Spin conditions in density-matrix bounds: PS⁻, (12e, 8o)

The bond length is set to 2.01 Å. H is the Coulomb Hamiltonian of 12 electrons in the 8 natural orbitals of a CASSCF/def2-TZVP solution, averaged equally over ³A₂ and ¹A₁, with 10 inner orbitals (6 a₁, 2 b₁, 2 b₂) kept full. This finite model is defined by its integrals in double precision, and its lower bounds say nothing about the continuum.

Orbitals (C2v labels; main atomic weights):
1 (a₁): mainly s (σ); S 3s 77%, P 3s 19%
2 (a₁): mainly s (σ); P 3s 67%, S 3s 14%
3 (b₁), 4 (b₂): π; S 3p 72%, P 3p 27%
5 (a₁): σ; S 3p 57%, P 3p 40%
6 (b₂), 7 (b₁): π*; P 3p 71%, S 3p 27%
8 (a₁): σ*; P 3p 46%, S 3p 34%

The determinant Φ with occupations |22222110⟩ and unpaired spins up lies at −738.3062 hartree. E is H's lowest triplet eigenvalue, in millihartree (mEh) from there, and −E will be called the correlation energy. How much does each way of imposing the spin tighten the lower bound, and can the bounds order the triplet and the singlet of this H?

Energy bounds are rounded outwards (lower ones down, upper ones up). The gaps and percentages that follow come from the printed numbers.

⟨H⟩ is linear in the one- and two-electron density matrices (the moments), so its minimum under conditions that every state obeys is a lower bound, here certified in interval arithmetic. The minimizing moments are called the optimum. With annihilators a, occupations n = a†a and their total N, ⟨B†B⟩ ≥ 0 for any linear combination B of monomials aa (D), a†a† (Q) or a†a (G). For aaa (T1) or a†aa (T2), the three-electron terms cancel in ⟨B†B + BB†⟩ ≥ 0. T2′ is ⟨B†B + CC†⟩ ≥ 0, where C is of type a†aa and B adds single annihilators to it.

Full CI (96 ³A₂ functions) gives a state Ψ with the leading weights |22222110⟩ 0.962, |22211211⟩ 0.0091, |22121121⟩ 0.0091, |22112220⟩ 0.0079, |22220112⟩ 0.0058, |21222111⟩ 0.0011 and occupations 1.999, 1.997, 1.981, 1.981, 1.968, 1.019, 1.019, 0.037. Ψ proves E ≤ −34.183 and is numerically exact, so a lower bound's gap to that is its own slack. The lowest singlet (¹A₁, led by |22222200⟩ 0.476, |22222020⟩ 0.476) is at most −8.393 and the lowest quintet (⁵B₂, led by |22122111⟩ 0.966, |22112211⟩ 0.026) is at most 277.6.

With only ⟨X(N − 12)⟩ = 0, for X = 1 or a†a, every spin is admitted. ⟨X(S_z − 1)⟩ = 0 admits every S ≥ 1. ⟨S²⟩ = 2 on spin-averaged moments admits mixtures, such as 2/3 singlet and 1/3 quintet (2/3×0 + 1/3×6 = 2). Those trial states give 2/3×(−8.393) + 1/3×277.6 ≈ 86.9, which is above E, so this mixture does no harm. One can also fix ⟨S²⟩ together with any S_z of the triplet. In the top component, S_z = 1, which is Ψ's and has 7 ↑ and 5 ↓ electrons, ⟨S₋S₊⟩ = 2 − 1×2 = 0, so ⟨XS₊⟩ = 0 as well.

Lower bounds on E, with gaps over the correlation energy (– was not run):
imposed | moments | DQG | DQG+T1 | DQG+T1+T2′ | seconds | ⟨S²⟩ at DQG
no spin | 352 | −37.62 (10%) | −37.22 (8.9%) | −34.449 (0.78%) | 0.2/0.3/2.2 | 1.97
S², averaged | 352 | −37.11 (8.6%) | −36.91 (8.0%) | −34.448 (0.78%) | 0.2/0.3/2.0 | 2.00
S_z = 1 alone | 876 | −35.154 (2.8%) | −34.975 (2.3%) | – | 0.9/1.6 | 2.00
S², S_z = 0 | 876 | −36.82 (7.7%) | −36.58 (7.0%) | – | 0.9/1.5 | 2.00
S², S_z = 1, S₊ | 876 | −35.137 (2.8%) | −34.964 (2.3%) | −34.217 (0.099%) | 1/1.6/12 | 2.00

The top component closes 67% of the averaged DQG gap.

Even in the top component, the DQG optimum violates T1, for example on orbitals 4 [π] and 6, 7 [π*]. For B = a₇↓a₆↓a₄↓ (braces are anticommutators), {B†, B} = n₄↓n₆↓n₇↓ + (1−n₄↓)(1−n₆↓)(1−n₇↓) = 1 − n₄↓ − n₆↓ − n₇↓ + n₄↓n₆↓ + n₄↓n₇↓ + n₆↓n₇↓ has the mean 0.00032 in Ψ, but −0.00011 in that optimum. Alone, this inequality gains next to nothing.

There too, the DQG optimum violates T2, for example on orbitals 2 [mainly s (σ)], 5 [σ] and 8 [σ*]. Take B₁ = a†₈↑a₅↓a₂↓ and B₂ = a†₈↑a₈↓a₅↓.
rounded mean of | Ψ | DQG
{B₁†, B₁} = n₂↓n₅↓(1−n₈↑) + (1−n₂↓)(1−n₅↓)n₈↑ = n₈↑ + n₂↓n₅↓ − n₂↓n₈↑ − n₅↓n₈↑ | 0.97083 | 0.96976
{B₂†, B₂} = n₅↓(1−n₈↑)n₈↓ + (1−n₅↓)n₈↑(1−n₈↓) | 0.00077 | 0.00001
{B₁†, B₂} = −[n₅↓(1−n₈↑) − (1−n₅↓)n₈↑]a†₂↓a₈↓ = −(n₅↓ − n₈↑)a†₂↓a₈↓ | −0.01767 | −0.01748
In the last column the cross term's size exceeds the Cauchy–Schwarz limit √(0.96976×0.00001) = 0.00311. For B = B₁ + 35B₂, ⟨B†B + BB†⟩ = 0.96976 + 1225×0.00001 − 70×0.01748 = −0.24159, against 0.67718 in Ψ. Alone, this 2×2 block gives E ≥ −35.130, closing 0.7% of the gap.

With averaged moments, the DQG optimum violates T1, for example on orbitals 2 [mainly s (σ)], 3, 4 [π], 5 [σ] and 8 [σ*]. Take B₁ = a₈↑a₂↓a₂↑, B₂ = a₈↑a₄↓a₄↑, B₃ = a₈↑a₃↓a₃↑ and B₄ = a₈↑a₅↓a₅↑.
rounded mean of | averaged Ψ | DQG
{B₁†, B₁} = n₂↑n₂↓n₈↑ + (1−n₂↑)(1−n₂↓)(1−n₈↑) = 1 − n₂↑ − n₂↓ − n₈↑ + n₂↑n₂↓ + n₂↑n₈↑ + n₂↓n₈↑ | 0.01702 | 0.01751
{B₂†, B₂} = n₄↑n₄↓n₈↑ + (1−n₄↑)(1−n₄↓)(1−n₈↑) | 0.01299 | 0.01392
{B₃†, B₃} = n₃↑n₃↓n₈↑ + (1−n₃↑)(1−n₃↓)(1−n₈↑) | 0.01299 | 0.01392
{B₄†, B₄} = n₅↑n₅↓n₈↑ + (1−n₅↑)(1−n₅↓)(1−n₈↑) | 0.00270 | 0.00156
{B₁†, B₂} = [n₈↑ + (1−n₈↑)]a†₂↑a†₂↓a₄↓a₄↑ = a†₂↑a†₂↓a₄↓a₄↑ | 0.00053 | 0.00140
{B₁†, B₃} = [n₈↑ + (1−n₈↑)]a†₂↑a†₂↓a₃↓a₃↑ = a†₂↑a†₂↓a₃↓a₃↑ | 0.00053 | 0.00140
{B₁†, B₄} = [n₈↑ + (1−n₈↑)]a†₂↑a†₂↓a₅↓a₅↑ = a†₂↑a†₂↓a₅↓a₅↑ | 0.00232 | 0.00375
{B₂†, B₃} = [n₈↑ + (1−n₈↑)]a†₄↑a†₄↓a₃↓a₃↑ = a†₄↑a†₄↓a₃↓a₃↑ | 0.00030 | 0.00104
{B₂†, B₄} = [n₈↑ + (1−n₈↑)]a†₄↑a†₄↓a₅↓a₅↑ = a†₄↑a†₄↓a₅↓a₅↑ | 0.00134 | 0.00283
{B₃†, B₄} = [n₈↑ + (1−n₈↑)]a†₃↑a†₃↓a₅↓a₅↑ = a†₃↑a†₃↓a₅↓a₅↑ | 0.00134 | 0.00283
For B = B₁ + B₂ + B₃ − 5B₄, the last column gives ⟨B†B + BB†⟩ = 0.01751 + 0.01392 + 0.01392 + 25×0.00156 + 2×0.00140 + 2×0.00140 − 10×0.00375 + 2×0.00104 − 10×0.00283 − 10×0.00283 = −0.00207, against 0.06322 in the averaged Ψ.

The singlet is bounded with averaged moments and ⟨S²⟩ = 0. With the top component's bounds and the two trial energies, that encloses its height above the triplet.
conditions | singlet ≥ | at least | at most
DQG | −10.96 | −10.96 − (−34.183) = 23.223 | −8.393 − (−35.137) = 26.744
DQG+T1 | −10.82 | −10.82 − (−34.183) = 23.363 | −8.393 − (−34.964) = 26.571
DQG+T1+T2′ | −8.583 | −8.583 − (−34.183) = 25.600 | −8.393 − (−34.217) = 25.824
DQG proves that the triplet is the lower of the two in these orbitals, and the last rung pins the splitting to a width of 0.224, or 0.87% of the trial energies' difference.